Casimir inequalities for a spin-½ Heisenberg strip with three sites, two squares and one hexagon per cell

Each cell n ∈ ℤ has spins aₙ, bₙ and cₙ of length ½ (ħ = 1), and

H = Σₙ [aₙ·bₙ + aₙ·cₙ + aₙ·aₙ₊₁ + bₙ·cₙ₊₁ + cₙ·aₙ₊₂].

Bound the ground-state energy per cell, e, in exact rationals by adding angular momenta.

Bounds and percentage ranges are rounded outwards (lower ends down, upper ends up). The gap and percentages come from the printed bounds.

Averaged over n, let x = ⟨aₙ·bₙ⟩, y = ⟨aₙ·cₙ⟩, z = ⟨aₙ·aₙ₊₁⟩, u = ⟨bₙ·cₙ₊₁⟩ and v = ⟨cₙ·aₙ₊₂⟩, so that e = x + y + z + u + v. A block here is two groups of spins, with one coupling inside each and one between them. The pairs in a group of total length A add up to [A(A + 1) − Σs(s + 1)]/2, and groups of lengths A ≥ B have a scalar product in [−B(A + 1), AB]. A block's lowest level is a linear inequality on the means, and a linear program combines these.

Single bonds give x ≥ −3/4, y ≥ −3/4, z ≥ −3/4, u ≥ −3/4 and v ≥ −3/4, so e ≥ −3/4 − 3/4 − 3/4 − 3/4 − 3/4 = −15/4 = −3.75.

Blocks of three spins:
- a₃·(c₁ + b₃) ≥ −½×(1 + 1), so x + v ≥ −1 (the last optimum had −3/2).
- c₂·(b₁ + a₂) ≥ −½×(1 + 1), so y + u ≥ −1 (was −3/2).
- a₂·(a₁ + a₃) ≥ −½×(1 + 1), so z ≥ −1/2 (was −3/4).
Then e = (x + v) + (y + u) + z ≥ −1 − 1 − 1/2 = −5/2 = −2.5. An optimal point is x = −1/2, y = −1/2, z = −1/2, u = −1/2, v = −1/2.

Blocks of up to four spins:
- a₁·(b₁ + c₁ + a₂) ≥ −½×(3/2 + 1), so x + y + z ≥ −5/4 (was −3/2).
- a₂·(a₁ + b₂ + a₃) ≥ −½×(3/2 + 1), so x + 2z ≥ −5/4 (was −3/2).
- a₃·(c₁ + a₂ + b₃) ≥ −½×(3/2 + 1), so x + z + v ≥ −5/4 (was −3/2).
- b₁·(a₁ + c₂) ≥ −½×(1 + 1), so x + u ≥ −1.
- c₂·(b₁ + a₂ + a₄) ≥ −½×(3/2 + 1), so y + u + v ≥ −5/4 (was −3/2).
Then e = (1/4)(x + y + z) + (1/4)(x + 2z) + (1/4)(x + z + v) + (1/4)(x + u) + (3/4)(y + u + v) ≥ −5/16 − 5/16 − 5/16 − 1/4 − 15/16 = −17/8 = −2.125. An optimal point is x = −1/2, y = −3/8, z = −3/8, u = −1/2, v = −3/8.

Blocks of five spins:
- a₂·(a₁ + b₂ + c₂ + a₃) ≥ −½×(2 + 1), so x + y + 2z ≥ −3/2 (was −13/8).
- a₃·(c₁ + a₂ + b₃ + c₃) ≥ −½×(2 + 1), so x + y + z + v ≥ −3/2 (was −13/8).
- a₃·(c₁ + a₂ + b₃ + a₄) ≥ −½×(2 + 1), so x + 2z + v ≥ −3/2 (was −13/8).
Then e = (1/5)(x + y + 2z) + (1/5)(x + y + z + v) + (1/5)(x + 2z + v) + (2/5)(x + u) + (3/5)(y + u + v) ≥ −3/10 − 3/10 − 3/10 − 2/5 − 3/4 = −41/20 = −2.05. An optimal point is x = −9/20, y = −7/20, z = −7/20, u = −11/20, v = −7/20.

Blocks of six spins:
- a₃·(c₁ + a₂ + b₃ + c₃ + a₄) ≥ −½×(5/2 + 1), so x + y + 2z + v ≥ −7/4 (was −37/20).
Then e = (1/2)(x + y + 2z + v) + (1/2)(x + u) + (1/2)(y + u + v) ≥ −7/8 − 1/2 − 5/8 = −2. An optimal point is x = −1/2, y = −1/2, z = −1/4, u = −1/2, v = −1/4.

All two-group blocks of up to six among nine consecutive spins (ordered a₁, b₁, c₁, a₂, …), with 24 unknowns, stay at −2.

From above, take products of blocks in which two groups at full length are coupled to their least total spin. The projection theorem gives the moments, and a bond between blocks has their product. Periods of 1, 2 and 3 cells were searched.
- Single spins, repeated every two cells: point a₁, b₂, c₂ up and b₁, c₁, a₂ down. Then x = −1/4, y = −1/4, z = −1/4, u = −1/4 and v = −1/4, so e ≤ −5/4 = −1.25.
- Pairs: nothing lower was found.
- Up to five spins, repeated every two cells: couple b₁ with c₂ to a singlet, so that ⟨b₁·c₂⟩ = −3/4; couple a₂ + c₃ (spin 1) with b₂ + a₃ (spin 1) to a singlet, so that, for example, ⟨a₂·b₂⟩ = −1/2. Then x = (0 − 1/2)/2 = −1/4, y = (−1/2 + 0)/2 = −1/4, z = (0 − 1/2)/2 = −1/4, u = (−3/4 − 1/2)/2 = −5/8 and v = 0, so e ≤ −11/8 = −1.375.

Numerically, locally translation-invariant density matrices on 11 spins certify e ≥ −1.847 (1 s for the best cluster tried), and a matrix-product state of bond dimension 32 certifies e ≤ −1.754 (2 s). The gap between the rational bounds −2 and −11/8 is 0.625, about 36% of |e| ≈ 1.754. By the numerical bounds, the rational lower bound's own error is 24 to 40% of that gap.

The matrix-product state has x = −0.353, y = −0.322, z = −0.298, u = −0.500 and v = −0.282 (uncertified). Its excess over −2, which includes its own error, is the sum of each inequality's slack times its multiplier:

inequality | slack | multiplier | product
x + y + 2z + v ≥ −7/4 | 0.197 | 1/2 | 0.099
x + u ≥ −1 | 0.147 | 1/2 | 0.074
y + u + v ≥ −5/4 | 0.146 | 1/2 | 0.073

These products, from the rounded means, add up to 0.246.

With coupling J on the v bonds, e = x + y + z + u + Jv. The inequalities above give:

J | optimal x, y, z, u, v | e ≥
0 to 1 | −1/2, −1/2, −1/4, −1/2, −1/4 | −7/4 − (1/4)J
1 to 2 | −1/2, −1/4, −1/4, −1/2, −1/2 | −3/2 − (1/2)J
2 to 4 | −1/4, −1/4, −1/4, −1/4, −3/4 | −1 − (3/4)J